Testing the textbook uncertainty estimate for a linear-plus-quadratic potential in three dimensions

(a) A particle in three dimensions has H = −∇² + V with V = r²/2 + r/4 (ħ²/2m = 1). E₀ is its lowest energy with angular momentum ℓ = 1. The kinetic energy here is at least (25/4)/⟨r²⟩. Let C be the minimum over s > 0 of F = 25/(4s²) + V(s). Prove or refute the claim E₀ ≥ C.
(b) As in (a), with V = r²/2 + 9r.

Bounds, including those on C, are rounded outwards (lower ones down, upper ones up). Gaps and percentages come from the rounded numbers as printed.

(a) Writing ψ = rYf(r), with Y a spherical harmonic, makes f a radial function in 5 dimensions, with ∇²f = f″ + 4f′/r and weight r⁴.

Jensen's inequality would settle it if V were convex in r², but r/4 is concave in it. Here F = s²/2 + s/4 + 25/(4s²), and
  s²(F − 799/200) = s⁴/2 + s³/4 − 799s²/200 + 25/4 = (s − 9/5)²(s²/2 + 41s/20 + 2209/13000) + (2592/1625)(s − 1361/720)² ≥ 0
while F(9/5) = 81/50 + 9/20 + 625/324 = 8098/2025 < 3.9991. So C is at most that, and at least 799/200 = 3.995.

The state f = e^(−a²r²/2) has ⟨rⁿ⁺²⟩/⟨rⁿ⟩ = (n + 5)/(2a²) and ⟨r⟩ = 8/(3√π·a), and kinetic energy 5a²/2. So ⟨H⟩ = 5a²/2 + 5/(4a²) + 2/(3√π·a), which has a minimum near a = 0.867, and a = 7/8 gives E₀ ≤ 245/128 + 80/49 + 16/(21√π) < 3.9766. That is less than C, so the claim is false.

A valid lower bound. For real W(r), integrating ‖f′ + Wf‖² by parts gives H = A†A + U, with A = d/dr + W and U = V + div W − W², where div W = W′ + 4W/r (it is enough to treat f that vanish near r = 0). As A†A ≥ 0, E₀ ≥ inf U, and a number lies under U if the difference can be written with no negative term. With W = ar, U = (1/2 − a²)r² + r/4 + 5a, and inf U is largest near a = 0.707. For W = 7r/10,
  div W = 7/2 and W² = 49r²/100
  U = r²/100 + r/4 + 7/2
  U − 7/2 = r²/100 + r/4 ≥ 0
so E₀ ≥ 7/2 = 3.5.

So 3.5000 ≤ E₀ ≤ 3.9766, a gap of 12% of the height above the bottom of the well. Numerically (uncertified) E₀ ≈ 3.97584. On the same scale the lower bound misses it by 12%, and the upper by 0.019%. C ≈ 3.99805 lies above the numerical E₀ by 0.56% of that scale.

(b) Jensen's inequality would settle it if V were convex in r², but 9r is concave in it. Here F = s²/2 + 9s + 25/(4s²), and
  s²(F − 125/8) = s⁴/2 + 9s³ − 125s²/8 + 25/4 = (s − 13/12)²(s²/2 + 121s/12 + 445/96) + (s − 1547/1728)² + 24911/2985984 ≥ 0
while F(9/8) = 81/128 + 81/8 + 400/81 < 15.70. So C is at most that, and at least 125/8 > 15.62.

The state f = e^(−a²r²/2) has ⟨rⁿ⁺²⟩/⟨rⁿ⟩ = (n + 5)/(2a²) and ⟨r⟩ = 8/(3√π·a), and kinetic energy 5a²/2. So ⟨H⟩ = 5a²/2 + 5/(4a²) + 24/(√π·a), which has a minimum near a = 1.45, and a = 3/2 gives E₀ ≤ 45/8 + 5/9 + 16/√π = 445/72 + 16/√π < 15.21. That is less than C, so the claim is false.

A valid lower bound. With W = br + a, U = (1/2 − b²)r² + (9 − 2ab)r + 5b − a² + 4a/r, and inf U is largest near a = 1.49 and b = 0.708. For W = 2r/3 + 5/3,
  div W = 10/3 + 20/(3r) and W² = 4r²/9 + 20r/9 + 25/9
  U = r²/18 + 61r/9 + 5/9 + 20/(3r)
  r(U − 14) = r³/18 + 61r²/9 − 121r/9 + 20/3 = (r − 1)²(r/18 + 157/24) + (25/72)(r − 3/5)² ≥ 0
so E₀ ≥ 14.

So 14.00 ≤ E₀ ≤ 15.21, a gap of 8.0% of the height above the bottom of the well. Numerically (uncertified) E₀ ≈ 15.165. On the same scale the lower bound misses it by 7.7%, and the upper by 0.30%. C ≈ 15.661 lies above the numerical E₀ by 3.3% of that scale.